The head of the 3 ← 0 band of ²⁹Si⁷⁵As

For the ²Σ⁺ state of ²⁹Si⁷⁵As, with electron spin ignored, let ρ = r/(2.105 Å) > 0 be the scaled bond length and z = 1 − 1/ρ. At rotational quantum number J, in cm⁻¹,

H_J = 0.1821(−d²/dρ² + J(J + 1)/ρ²) + V, V = 381500z² − 437000z³ − 748000z⁴ + 360000z⁵ + 27000000z⁶.

The constant B = 0.1821 belongs to the reduced mass 20.895 u. V was fitted to CCSD(T)/def2-TZVPP energies from 1.88 to 2.37 Å (rms error 2 cm⁻¹ about its unrounded minimum) and made to keep a single well outside that range; the rounded numbers define H_J.

Its eigenvalues are E(v, J), v = 0, 1, …. The R branch has lines R(J) = E(3, J + 1) − E(0, J). Find a J at which they stop rising and turn back, and prove it. All claims are about this model, not about experiment.

Bounds, including derived ones, are rounded outwards (lower ones down, upper ones up). Widths come from the rounded bounds, not all of which are printed.

An uncertified grid solution has rotational constants B₀ = 0.181694 and B₃ = 0.179238. With m = J + 1 the lines are then near 1556.50 + 0.360932m − 0.002456m², highest at J ≈ 72.48. The centrifugal term −4Dm³, with D = 0.1821²/381500 = 8.69×10⁻⁸, moves this to 71.4, and the grid's own lines peak at J = 71. A proof needs opposite signs for

R(71) − R(70) = E(3, 72) − E(3, 71) − E(0, 71) + E(0, 70),
R(72) − R(71) = E(3, 73) − E(3, 72) − E(0, 72) + E(0, 71).

Upper bounds alone decide neither. Sharp lower bounds up to v = 3 need a rough one on v = 4. Sturm's theorem gives V ≥ 314800(z − 0.0017)² − 6 on z < 1. This Kratzer potential has the exact levels 314800·0.9983²·(1 − g/n²) − 6, with g = 314800/0.1821 = 1728720.48 and n = v + ½ + √(g + (J + ½)²). Hence E(4, 70) ≥ 3020.8 (n = 1321.196903), E(4, 71) ≥ 3046.1 (n = 1321.250824), E(4, 72) ≥ 3071.8 (n = 1321.305503) and E(4, 73) ≥ 3097.9 (n = 1321.360939).

At J = 72, the 4 functions ρ^(1427 + k) exp(−1416ρ), k = 0, 1, 2, 3, have Ritz values θ = 1215.5382, 1734.2861, 2248.9477, 2759.7187, rounded up. The residuals (H − θᵢ)φᵢ of the Ritz vectors have the Gram matrix

G ≈ [3.74051, −27.2243, 0.926395, 1.60555; −27.2243, 202.109, −47.5716, 20.8714; 0.926395, −47.5716, 497.730, −102.820; 1.60555, 20.8714, −102.820, 969.761].

The distances to 3071.8 are d = 1856.26, 1337.51, 822.852, 312.081. Lehmann's lower bounds are the eigenvalues of the matrix form of Temple's formula,

θᵢδᵢⱼ − Gᵢⱼ/√(dᵢdⱼ) ≈ [1215.5361, 0.0173, −0.0007, −0.0021; 0.0173, 1734.1349, 0.0453, −0.0323; −0.0007, 0.0453, 2248.3427, 0.2029; −0.0021, −0.0323, 0.2029, 2756.6112],

namely E(0, 72) ≥ 1215.5361, E(1, 72) ≥ 1734.1349, E(2, 72) ≥ 2248.3426 and E(3, 72) ≥ 2756.6113.

The table's first two rows take their upper bounds from ρ^1427 to ρ^1430, times exp(−1416ρ), and each later row adds one power at either end. Widths of enclosures are relative to 2B = 0.3642, the spacing of lines near the band's origin. Bounds that are not printed are kept to 7 decimals. Lehmann's times leave out optimizing the Kratzer potential and the exponents.

lower bounds | width of E(0, 72) | width of E(3, 72) | R(71) − R(70) | R(72) − R(71) | time
Kratzer | 9100% | 43500% | [−192, 192] | [−192, 192] | 200 ms
Lehmann, 4 functions | 0.58% | 853% | [−3.2, 3.2] | [−3.2, 3.2] | 30 ms
Lehmann, 6 functions | 0.0026% | 833% | [−3.1, 3.1] | [−3.1, 3.1] | 20 ms
Lehmann, 8 functions | 2.7×10⁻⁵% | 0.93% | [−0.0011, 0.0058] | [−0.0062, 0.0006] | 30 ms
Lehmann, 10 functions | 2.7×10⁻⁵% | 0.046% | [0.00213, 0.00247] | [−0.00303, −0.00267] | 40 ms
Lehmann, 12 functions | 2.7×10⁻⁵% | 0.00022% | [0.0023030, 0.0023048] | [−0.0028468, −0.0028450] | 60 ms

Both signs are first decided with 10 functions. The last row gives

J | E(0, J) | E(3, J + 1) | R(J)
70 | [1163.8270720, 1163.8270721] | [2733.4084905, 2733.4084913] | [1569.5814184, 1569.5814193]
71 | [1189.5026900, 1189.5026901] | [2759.0864124, 2759.0864132] | [1569.5837223, 1569.5837232]
72 | [1215.5363390, 1215.5363391] | [2785.1172155, 2785.1172163] | [1569.5808764, 1569.5808773]

So the R branch of ²⁹Si⁷⁵As turns back at J = 71, about 13.1 cm⁻¹ above the band's origin. The rigid estimate 72.48 is 1 line too late, and the corrected one, 71.4, names the right line.

Gaps and ratios use the printed bounds unless stated. Intermediate decimals and uncertified values are each rounded from full precision.